Is there a complete gap above band 2 of a hexagonal lattice with space group P6̄c2?

An atom in the infinite continuum has H = −∇² + V with

V = −[sin x − sin y − sin(x − y)] − 1.5 [sin(2x − y) − sin(x − 2y) − sin(x + y)] sin z.

The coordinates are the phases bᵢ·r of the cell's reciprocal basis, so ∇² = ∂x² + ∂x∂y + ∂y² + 0.5∂z², with energies in units of ħ²b₁²/2m. Reciprocal vectors G = (h, j, l) have integer entries, and |G|² = h² + hj + j² + 0.5l². Bound Δ = min E₃(k) − max E₂(k), over the whole Brillouin zone of the primitive cell.

Bounds are rounded outwards (lower ones down, upper ones up), and squared distances are rounded up. Percentages and bounds on Δ come from the printed numbers, unless marked “before rounding” or “by slope”.

Term by term V ≥ −(1×3 + 1.5×3) = −7.5, and subdividing the cell proves V ≥ v = −4.1.

Symmetry and time reversal leave 1/24 of the zone, a polyhedron with corners Γ = (0, 0, 0), A = (0, 0, 1/2), M = (1/2, 0, 0), K = (1/3, 1/3, 0), L = (1/2, 0, 1/2) and H = (1/3, 1/3, 1/2), where |k|² ≤ 11/24. Plane waves up to a cutoff give upper bounds. On the rest H(k) ≥ d(G) = (|G| − |k|max)² − 4.1. If every d exceeds −0.4, subtracting Σ V|G⟩⟨G|V/(d + 0.4) over them (Schur) gives a lower matrix, whose levels below −0.4 are lower bounds at every k. Where a coarse search puts the edges, the two matrices give:

G² up to | waves | least d | E₂ at K | E₃ at Γ
2 | 23 | (√3 − 0.677)² − 4.1 ≈ −3.0 | ≤ −0.433, no lower bound | ≤ −0.499, no lower bound
4.5 | 73 | (√5 − 0.677)² − 4.1 ≈ −1.7 | ≤ −0.777, no lower bound | ≤ −0.632, no lower bound
7.5 | 157 | (√8 − 0.677)² − 4.1 ≈ 0.5 | [−1.095, −0.895] | [−0.797, −0.685]
11.5 | 273 | (√12 − 0.677)² − 4.1 ≈ 3.7 | [−0.954, −0.929] | [−0.7064, −0.7029]
16 | 443 | (√16.5 − 0.677)² − 4.1 ≈ 7.4 | [−0.9415, −0.9375] | [−0.70450, −0.70398]

With 443 waves, the symmetry points and corners show that Δ ≤ −0.703 + 0.942 = 0.239:

k | levels for V = 0 | lower bands, roughly | E₂ | E₃
Γ | 0, 1/2 (×2) | −1.33 | [−0.959, −0.956] | [−0.705, −0.703]
A | 1/8 (×2), 9/8 (×14) | −1.21 | [−1.212, −1.210] | [−0.468, −0.464]
M | 1/4 (×2), 3/4 (×6) | −1.31 | [−0.944, −0.939] | [−0.693, −0.691]
K | 1/3 (×3) | −1.31 | [−0.942, −0.937] | [−0.691, −0.690]
L | 3/8 (×4) | −1.19 | [−1.196, −1.194] | [−0.541, −0.537]
H | 11/24 (×6) | −1.19 | [−1.194, −1.191] | [−0.543, −0.538]

In between, use that H(k) − |k|² is affine in k. Cut the domain into eight cells and freeze the two lowest states of each centre. Their top Ritz value is at least E₂ and convex in k, so the corners prove E₂ ≤ −0.838:

corners (worst 6 cells) | top Ritz value there
Γ, M, K, (1/6, 1/6, 1/4) | −0.838, −0.878, −0.852, −1.002
Γ, A, L, (1/6, 1/6, 1/4) | −0.843, −1.171, −1.087, −1.047
(1/6, 1/6, 1/4), M, L, H | −1.022, −0.844, −1.172, −1.148
(1/6, 1/6, 1/4), M, K, H | −1.021, −0.849, −0.866, −1.142
(1/4, 0, 1/4), M, L, (1/6, 1/6, 1/4) | −1.047, −0.852, −1.161, −1.035
(1/4, 0, 0), M, (1/4, 0, 1/4), (1/6, 1/6, 1/4) | −0.907, −0.864, −1.045, −1.033

For E₃, cut the domain afresh, and in each cell add to the lower matrix a large multiple of the projector on the centre's two lowest states. That has rank two, so the least eigenvalue μ is still at most E₃. For any point c, μ − |k − c|² is concave in k, so its least value at the corners bounds the whole cell. With rounded entries this gives E₃ ≥ −0.800:

corners (worst 6 cells) | μ there | c | squared distance to c | least difference
Γ, M, (1/4, 0, 1/4), (1/6, 1/6, 1/4) | −0.742, −0.731, −0.553, −0.565 | (0.24, 0, 0) | 0.058, 0.068, 0.032, 0.053 | −0.800
Γ, M, K, (1/6, 1/6, 1/4) | −0.719, −0.706, −0.705, −0.580 | (0.16, 0.16, 0) | 0.077, 0.087, 0.091, 0.032 | −0.796
Γ, A, (1/4, 0, 1/4), (1/6, 1/6, 1/4) | −0.774, −0.479, −0.564, −0.579 | Γ | 0, 0.125, 0.094, 0.115 | −0.774
(1/6, 1/6, 1/4), M, L, H | −0.584, −0.771, −0.547, −0.561 | M | 0.115, 0, 0.125, 0.209 | −0.771
(1/6, 1/6, 1/4), M, K, H | −0.589, −0.749, −0.746, −0.552 | (0.42, 0.16, 0) | 0.094, 0.020, 0.023, 0.148 | −0.769
(1/4, 0, 1/4), M, L, (1/6, 1/6, 1/4) | −0.566, −0.762, −0.555, −0.569 | M | 0.094, 0, 0.125, 0.115 | −0.762

Conversely, E₂ ≥ −0.9415 at K and E₃ ≤ −0.70398 at Γ, so Δ ≤ 0.23752. The slack is the distance to that, as a share of its size. Now bisect the worst cell repeatedly, each half keeping its parent's bound if that is better. Here the corner values and distances aren't rounded. For comparison, the last column uses only that √(E + 4.1) has slope at most 1 in k, with at least as many cells.

cells | max E₂ ≤ | min E₃ ≥ | Δ ≥ | slack | time | Δ ≥, by slope
3 + 3 | −0.741 | −0.835 | −0.094 | 140% | 1.3 s | −2.640
8 + 8 | −0.838 | −0.799 | 0.039 | 84% | 4.8 s | −1.894
40 + 40 | −0.898 | −0.734 | 0.164 | 31% | 27 s | −0.940
200 + 200 | −0.931 | −0.707 | 0.224 | 5.7% | 150 s | −0.367
800 + 200 | −0.9373 | −0.7064 | 0.2309 | 2.8% | 230 s | −0.096

So 0.2309 ≤ Δ ≤ 0.23752, and the gap is complete. Before rounding, the cutoff's uncertainty in the two levels behind the upper bound makes up 69% of this interval. The cells that could still hold the edges are too spread out to locate them.

The same proof at other depths gives:

V scaled by | max E₂ | min E₃ | Δ
0.25 | [0.419, 0.424] | [0.289, 0.294] | [−0.135, −0.125]
0.5 | [0.075, 0.082] | [0.104, 0.107] | [0.022, 0.032]
0.75 | [−0.415, −0.407] | [−0.267, −0.265] | [0.140, 0.150]
1 | [−0.9415, −0.9373] | [−0.7064, −0.70398] | [0.2309, 0.23752]

The gap opens between 0.25 and 0.5 times this depth.